The magnetization curve of the spin-(1, ½, ½) Heisenberg trimerized chain

Each cell n ∈ ℤ has spins aₙ, bₙ and cₙ of lengths 1, ½ and ½ (ħ = 1), and

H = H₀ − h Sᶻ_total, with H₀ = Σₙ [aₙ·bₙ + bₙ·cₙ + 0.5 cₙ·aₙ₊₁].

Bound M, the ground state's Sᶻ per cell, for h ≥ 0.

Bounds on energies, M and h are rounded outwards (lower ones down, upper ones up). Widths come from the printed bounds.

Let e(h) be the ground-state energy per cell. At h = 1.6, the translates of

K = 0.78 a₂·b₂ + 0.22 a₃·b₃ + 0.26 b₁·c₁ + 0.74 b₂·c₂ + 0.26 c₁·a₂ + 0.24 c₂·a₃ − 1.08 aᶻ₂ − 0.52 aᶻ₃ − 0.18 bᶻ₁ − 1.12 bᶻ₂ − 0.3 bᶻ₃ − 0.64 cᶻ₁ − 0.96 cᶻ₂

add up to H. The lowest sectors of K begin at −2.290 for total Sᶻ = ½ (66 states), −2.709 for 3/2 (47), −2.7104 for 5/2 (23) and −2.699 for 7/2 (7). So e(1.6) ≥ −2.7104.

Below, L ≤ e comes in the same way from clusters of up to ten spins, with optimized weights. These are separate certificates, which are not printed, and L(1.6) = −2.70703 improves on the bound from K. A matrix-product state with ⟨H₀⟩ ≤ ε and magnetization m (both rounded safely) gives e ≤ U = ε − hm, rounded up. Reversing all spins shows that M ≥ 0 for h > 0. A ground state at h is a trial state at h′, so (h′ − h)M ≤ U(h) − L(h′), and the best h′ on each side gives the last column. A cluster certificate proves M = 2 for h > 2.230.

h | ε | m | U | L | proved M
0 | −1.6266 | 0 | −1.6266 | −1.6291 | within ±0.038
0.2 | −1.6266 | 0 | −1.6266 | −1.6341 | 0 to 0.18
0.4 | −1.5217 | 0.3123 | −1.6466 | −1.662 | 0.06 to 0.56
0.6 | −1.3591 | 0.6415 | −1.744 | −1.757 | 0.41 to 0.84
0.8 | −1.1066 | 1 | −1.9066 | −1.911 | 0.74 to 1.01
1 | −1.1066 | 1 | −2.1066 | −2.1081 | 0.978 to 1.001
1.2 | −1.10669 | 1 | −2.30669 | −2.30722 | 0.9929 to 1.0009
1.4 | −1.10669 | 1 | −2.50669 | −2.50704 | 0.9973 to 1.0017
1.6 | −1.10669 | 1 | −2.70669 | −2.70703 | 0.9986 to 1.0036
1.8 | −1.10669 | 1 | −2.90669 | −2.90741 | 0.999 to 1.050
2 | −0.6787 | 1.2166 | −3.1119 | −3.1166 | 1.02 to 1.49
2.2 | 0.4328 | 1.7444 | −3.4048 | −3.4082 | 1.44 to 1.98
2.4 | 1 | 2 | −3.8 | −3.8 | 2

The trial energy −1.6266 exceeds L(0.4) by at most 0.0354, so M ≤ 0.0354/(0.4 − h) below 0.4. For 0 < h ≤ 0.15, this keeps M within 0 to 0.15. The trial state at h = 0 has, averaged over n, ⟨aₙ·bₙ⟩ = −0.912, ⟨bₙ·cₙ⟩ = −0.272 and ⟨cₙ·aₙ₊₁⟩ = −0.887.

The trial energy −1.10669 − h exceeds L(0.8) by at most 0.00431 and L(1.8) by at most 0.00072, so 1 − 0.00431/(h − 0.8) ≤ M ≤ 1 + 0.00072/(1.8 − h) in between. For 1.05 ≤ h ≤ 1.55, this keeps M within 0.982 to 1.003, where 1 is 1/2 of saturation. The trial state at h = 1.2 has, averaged over n, ⟨aᶻₙ⟩ = 0.807, ⟨bᶻₙ⟩ = −0.168, ⟨cᶻₙ⟩ = 0.361, ⟨aₙ·bₙ⟩ = −0.762, ⟨bₙ·cₙ⟩ = −0.447 and ⟨cₙ·aₙ₊₁⟩ = 0.205.

At h = 1.4, the rows 1.2 and 1.6 give (−2.30722 + 2.50669)/0.2 ≤ M ≤ (−2.50669 + 2.70703)/0.2. That interval depends on the cluster (a run of sites in the order a₁, b₁, c₁, a₂, …) as follows.

best of up to three clusters of each length, by the sum of both L | L(1.2) | L(1.6) | M(1.4) | width, as a part of saturation | time
a₁…a₂ | −2.329 | −2.738 | 0.88 to 1.16 | 14% | 0.05 s
c₁…a₃ | −2.3145 | −2.719 | 0.96 to 1.07 | 5.5% | 0.08 s
c₁…b₃ | −2.3143 | −2.71411 | 0.961 to 1.038 | 3.9% | 0.1 s
a₁…a₃ | −2.3089 | −2.7091 | 0.988 to 1.013 | 1.3% | 0.4 s
c₁…a₄ | −2.3078 | −2.7081 | 0.994 to 1.008 | 0.70% | 0.5 s
b₁…a₄ | −2.3078 | −2.70756 | 0.9944 to 1.0044 | 0.50% | 1 s
first table (up to 10 spins) | −2.30722 | −2.70703 | 0.9973 to 1.0017 | 0.22% | 3 s

The rounded table can't prove an exactly flat plateau, but it limits how wide one can be. A state of magnetization M has ⟨H₀⟩ ≥ L + hM for every row of the first table. To be a ground state it must lie at or below every trial energy, which is possible only between the fields listed here for chosen values of M.

M | ⟨H₀⟩ ≥ | lowest h | highest h
0 | −1.6291 | 0 | (−1.5217 + 1.6291)/0.3123 ≤ 0.35
1 | −1.10703 | (−1.10703 + 1.3591)/(1 − 0.6415) ≥ 0.70 | (−0.6787 + 1.10703)/(1.2166 − 1) ≤ 1.98